Sharing the field among bonds: the XYZ model in a field on an infinite decorated chain of three sites per cell

Each site has a spin ½ with Pauli matrices X, Y, Z, and a string is a product of these. H is the sum of h over all shifts of the site numbers by multiples of 3. Enclose the ground-state energy per cell, e₀, for
  (a) h = −5X₁X₂ − 2Y₁Y₂ − Z₁Z₂ − 2X₁X₃ + Y₁Y₃ + 2Z₁Z₃ − 5X₁X₄ − 2Y₁Y₄ − Z₁Z₄ − 2X₂X₃ + Y₂Y₃ + 2Z₂Z₃ − 8Z₁ − 4Z₂ − 4Z₃
  (b) h = −5X₁X₂ − 2Y₁Y₂ − Z₁Z₂ − 3X₁X₃ + Z₁Z₃ − 9X₁X₄ − 3Y₁Y₄ − Z₁Z₄ − 9X₂X₃ − 3Y₂Y₃ − Z₂Z₃ − 12Z₁ − 6Z₂ − 6Z₃
  (c) h = −4X₁X₂ − Y₁Y₂ − 4X₁X₃ − Y₁Y₃ − 3X₁X₄ + Y₁Y₄ + Z₁Z₄ − 5X₂X₃ − 2Z₁ − 2Z₂ − 2Z₃
  (d) h = −5X₁X₂ − Y₁Y₂ − 5X₁X₃ − Y₁Y₃ − 2X₁X₄ − Y₁Y₄ − Z₁Z₄ − 5X₂X₃ + Y₂Y₃ − Z₂Z₃ − 8Z₁ − 4Z₂ − 4Z₃

Bounds are rounded outwards (lower ones down, upper ones up). Percentages come from the rounded numbers as printed.

(a) Giving each term its own lowest eigenvalue, e₀ ≥ −42. On one bond, ZZ = q = ±1 is conserved, so YY = −qXX and the second Z is q times the first. That leaves two anticommuting strings, so xXX + yYY + zZZ with fields −b and −b′ has the lowest level qz − √((x − qy)² + (b + qb′)²), listed below for q = 1 and then −1. Each site's field may be divided among its bonds so as to raise the total. Split h, up to shifts, into the left sides of
  −5X₁X₂ − 2Y₁Y₂ − Z₁Z₂ − 2Z₁ − 2Z₂ ≥ min(−1 − √(3² + 4²), 1 − √(7² + 0²)) = −6
  −2X₁X₃ + Y₁Y₃ + 2Z₁Z₃ − 2Z₁ − 2Z₃ ≥ min(2 − √(3² + 4²), −2 − √(1² + 0²)) = −3
  −5X₁X₄ − 2Y₁Y₄ − Z₁Z₄ − 2Z₁ − 2Z₄ ≥ −6
  −2X₂X₃ + Y₂Y₃ + 2Z₂Z₃ − 2Z₂ − 2Z₃ ≥ −3
So e₀ ≥ −18.

Both values of q tie on every bond, as these fields are tuned to make a product state exact. With ⟨Z⟩ = 1/2 and ⟨X⟩ = √3/2 on every site, ⟨h⟩ = −14·(3/4) + 2·(1/4) − 16·(1/2) = −18. The bounds meet, so e₀ = −18.

(b) Term by term, e₀ ≥ −62. Split h, up to shifts, into the left sides of
  −5X₁X₂ − 2Y₁Y₂ − Z₁Z₂ − 2Z₁ − 2Z₂ ≥ −6
  −3X₁X₃ + Z₁Z₃ − 2Z₁ − 2Z₃ ≥ min(1 − √(3² + 4²), −1 − √(3² + 0²)) = −4
  −9X₁X₄ − 3Y₁Y₄ − Z₁Z₄ − 4Z₁ − 4Z₄ ≥ min(−1 − √(6² + 8²), 1 − √(12² + 0²)) = −11
  −9X₂X₃ − 3Y₂Y₃ − Z₂Z₃ − 4Z₂ − 4Z₃ ≥ −11
So e₀ ≥ −32.

With ⟨Z⟩ = 1/2 and ⟨X⟩ = √3/2 on every site, ⟨h⟩ = −26·(3/4) − 2·(1/4) − 24·(1/2) = −32. The bounds meet, so e₀ = −32.

(c) Term by term, e₀ ≥ −26. Split h, up to shifts, into the left sides of
  −4X₁X₂ − Y₁Y₂ − Z₁ − (3/2)Z₂ ≥ min(−√(3² + (5/2)²), −√(5² + (1/2)²)) = −√101/2
  −4X₁X₃ − Y₁Y₃ − (3/2)Z₁ − 2Z₃ ≥ min(−√(3² + (7/2)²), −√(5² + (1/2)²)) = −√101/2
  −3X₁X₄ + Y₁Y₄ + Z₁Z₄ + (1/2)Z₁ ≥ min(1 − √(4² + (1/2)²), −1 − √(2² + (1/2)²)) = −1 − √17/2
  −5X₂X₃ − (1/2)Z₂ ≥ min(−√(5² + (1/2)²), −√(5² + (1/2)²)) = −√101/2
So e₀ ≥ −1 − √17/2 − 3√101/2 ≥ −18.1364.

For an upper bound, take the state (unnormalized, with Z = 1 on ↑), repeated every three sites:
  7|↑↑↑⟩ − 6|↑↑↓⟩ − 6|↑↓↑⟩ + 5|↑↓↓⟩ − 7|↓↑↑⟩ + 5|↓↑↓⟩ + 5|↓↓↑⟩ − 4|↓↓↓⟩ on sites 1, 2 and 3, with ⟨X₁⟩ = −86/87, ⟨Y₁⟩ = 0, ⟨Z₁⟩ = 31/261, ⟨Z₂⟩ = ⟨Z₃⟩ = 19/87, ⟨X₁X₂⟩ = ⟨X₁X₃⟩ = 28/29, ⟨Y₁Y₂⟩ = ⟨Y₁Y₃⟩ = 16/261, ⟨X₂X₃⟩ = 248/261
A term's mean is the product of its parts' means in the blocks. This gives ⟨h⟩ = −4·(28/29) − 16/261 − 4·(28/29) − 16/261 − 3·(−86/87)·(−86/87) + (31/261)·(31/261) − 5·(248/261) − 2·(31/261) − 2·(19/87) − 2·(19/87) ≤ −16.6261.

Hence −18.1364 ≤ e₀ ≤ −16.6261, a gap of 9.1% of the trial energy's depth below the spectrum's mean (at 0). A ring of 12 sites gives −16.627 (uncertified).

(d) Term by term, e₀ ≥ −39. Split h, up to shifts, into the left sides of
  −5X₁X₂ − Y₁Y₂ − (7/2)Z₁ − (3/2)Z₂ ≥ min(−√(4² + 5²), −√(6² + 2²)) = −√41
  −5X₁X₃ − Y₁Y₃ − (7/2)Z₁ − (3/2)Z₃ ≥ −√41
  −2X₁X₄ − Y₁Y₄ − Z₁Z₄ − Z₄ ≥ min(−1 − √(1² + 1²), 1 − √(3² + 1²)) = −1 − √2
  −5X₂X₃ + Y₂Y₃ − Z₂Z₃ − (5/2)Z₂ − (5/2)Z₃ ≥ min(−1 − √(6² + 5²), 1 − √(4² + 0²)) = −1 − √61
So e₀ ≥ −2 − √2 − 2√41 − √61 ≥ −24.0308.

For an upper bound, take the state, repeated every three sites:
  5|↑↑↑⟩ + 2|↑↓↓⟩ + |↓↑↓⟩ + |↓↓↑⟩ on sites 1, 2 and 3, with ⟨X₁⟩ = ⟨Y₁⟩ = 0, ⟨Z₁⟩ = ⟨Z₂Z₃⟩ = 27/31, ⟨Z₂⟩ = ⟨Z₃⟩ = 21/31, ⟨X₁X₂⟩ = ⟨X₁X₃⟩ = 14/31, ⟨Y₁Y₂⟩ = ⟨Y₁Y₃⟩ = −6/31, ⟨X₂X₃⟩ = 22/31, ⟨Y₂Y₃⟩ = −18/31
This gives ⟨h⟩ = −5·(14/31) + 6/31 − 5·(14/31) + 6/31 − (27/31)·(27/31) − 5·(22/31) − 18/31 − 27/31 − 8·(27/31) − 4·(21/31) − 4·(21/31) ≤ −22.2747.

Hence −24.0308 ≤ e₀ ≤ −22.2747, a gap of 7.9% of the trial energy's depth below the spectrum's mean (at 0). A ring of 12 sites gives −22.475.